The Ising ferromagnet in a field on the simple cubic lattice with third neighbours, from its Lee–Yang zeros

The infinite simple cubic lattice with third neighbours has a site at each integer (r₁,r₂,r₃). Bonds join sites that differ by (1,0,0), (0,1,0), (0,0,1), (1,−1,−1), (1,−1,1), (1,1,−1) or (1,1,1). Relative to all spins up, each bond of unlike spins has weight u = e^(−2βJ) = 5/6, and each down spin z = e^(−2βh) = 1/4. Bound p = lim (ln Z)/N per site.

Bounds are rounded outwards (lower ones down, upper ones up), and the table's gaps come from the printed numbers.

By Lee and Yang all zeros lie at z = e^(iθ), so p is the mean of g(x) = ½ ln(9/16 + (1/4)x) over x = 2 − 2cos θ in [0, 4], and g's derivatives alternate in sign. The cluster expansion p = Σ bₖzᵏ gives cₖ = ⟨cos kθ⟩ = −k bₖ, and then ⟨x⟩ = 2 − 2c₁, ⟨x²⟩ = 6 − 8c₁ + 2c₂, and so on.

A cell has one site of coordination 14, seven bonds, no triangles and 69 four-rings. Expanding the density of down spins on Weitz's tree of self-avoiding walks gives:
b₁ = u¹⁴, so c₁ ≈ −0.07789
b₂ = 7u²⁶ − (15/2)u²⁸, so c₂ ≈ −0.03130
b₃ = 91u³⁸ − 196u⁴⁰ + (316/3)u⁴², so c₃ ≈ −0.01671
b₄ = 69u⁴⁸ + 1271u⁵⁰ − (9189/2)u⁵² + 5121u⁵⁴ − (7467/4)u⁵⁶, so c₄ ≈ −0.01063
b₅ = 150u⁵⁸ + 2412u⁶⁰ + 15714u⁶² − 99804u⁶⁴ + 179682u⁶⁶ − 135796u⁶⁸ + (188211/5)u⁷⁰, so c₅ ≈ −0.007318

For k = 0, 1, …, the moments mₖ = ⟨xᵏ⟩ begin 1, then about 2.15577, 6.56049, 21.9944, 77.2165, 278.506. The means of (4 − x)xᵏ begin about 1.84423, 2.06260, 4.24756, 10.7611, 30.3600. These means, and the rules and series below, use the unrounded cₖ.

A Gauss, Radau or Lobatto rule replaces the spectrum by a few weighted nodes with the same moments up to order K, fixing none, one or both ends of x's range as nodes. The others are the roots of a polynomial that is orthogonal under the weight which vanishes at those ends. The rule integrates a Hermite interpolant of g, whose remainder has one sign, so rules with a node at 0 give lower bounds and the others upper bounds.
K = 1: Lobatto gives 0.4611 g(0) + 0.5389 g(4) ≈ −0.133 + 0.120, so p ≥ −0.013.
   Gauss gives g(2.156), so p ≤ 0.049.
K = 2: Radau gives 0.2916 g(0) + 0.7084 g(3.043) ≈ −0.084 + 0.099, so p ≥ 0.015.
   Radau gives 0.6400 g(1.118) + 0.3600 g(4) ≈ −0.0550 + 0.0803, so p ≤ 0.026.
K = 3: Lobatto gives 0.210658 g(0) + 0.516105 g(2.0593) + 0.273237 g(4) ≈ −0.06060 + 0.01922 + 0.06097, so p ≥ 0.0195.
   Gauss, from the roots of x² − 4.103993x + 2.286789, gives 0.4626 g(0.6649) + 0.537409 g(3.43904) ≈ −0.0732 + 0.0947, so p ≤ 0.0215.

Gaps are relative to the last row's midpoint, p ≈ 0.0205.
K | p ≥ | p ≤ | gap/p
4 | 0.02035 | 0.02074 | 1.9%
5 | 0.020509 | 0.020588 | 0.39%
These rules and 5 exact moments took 2 s. Up to K = 1 the lower rules don't beat the trivial p ≥ 0. The cluster expansion begins with about 0.01947 + 0.0009782 + 8.705×10⁻⁵ + 1.038×10⁻⁵ ≈ 0.02055. Over a range of z, until the bounds grow wide, K = 5 gives:
z | p ≥ | p ≤
1/10 | 0.007950 | 0.007952
1/4 | 0.020509 | 0.020588
1/2 | 0.0413 | 0.0461

The magnetization is M = ⟨(15/16)/(9/16 + (1/4)x)⟩. That function's derivatives have the opposite signs, so the K = 5 rules swap sides and give 0.95606 ≤ M ≤ 0.95700. Using only |cₖ| ≤ 1 beyond order 5 would leave a gap of 0.00010 in p, 1.3 times the one in the row K = 5.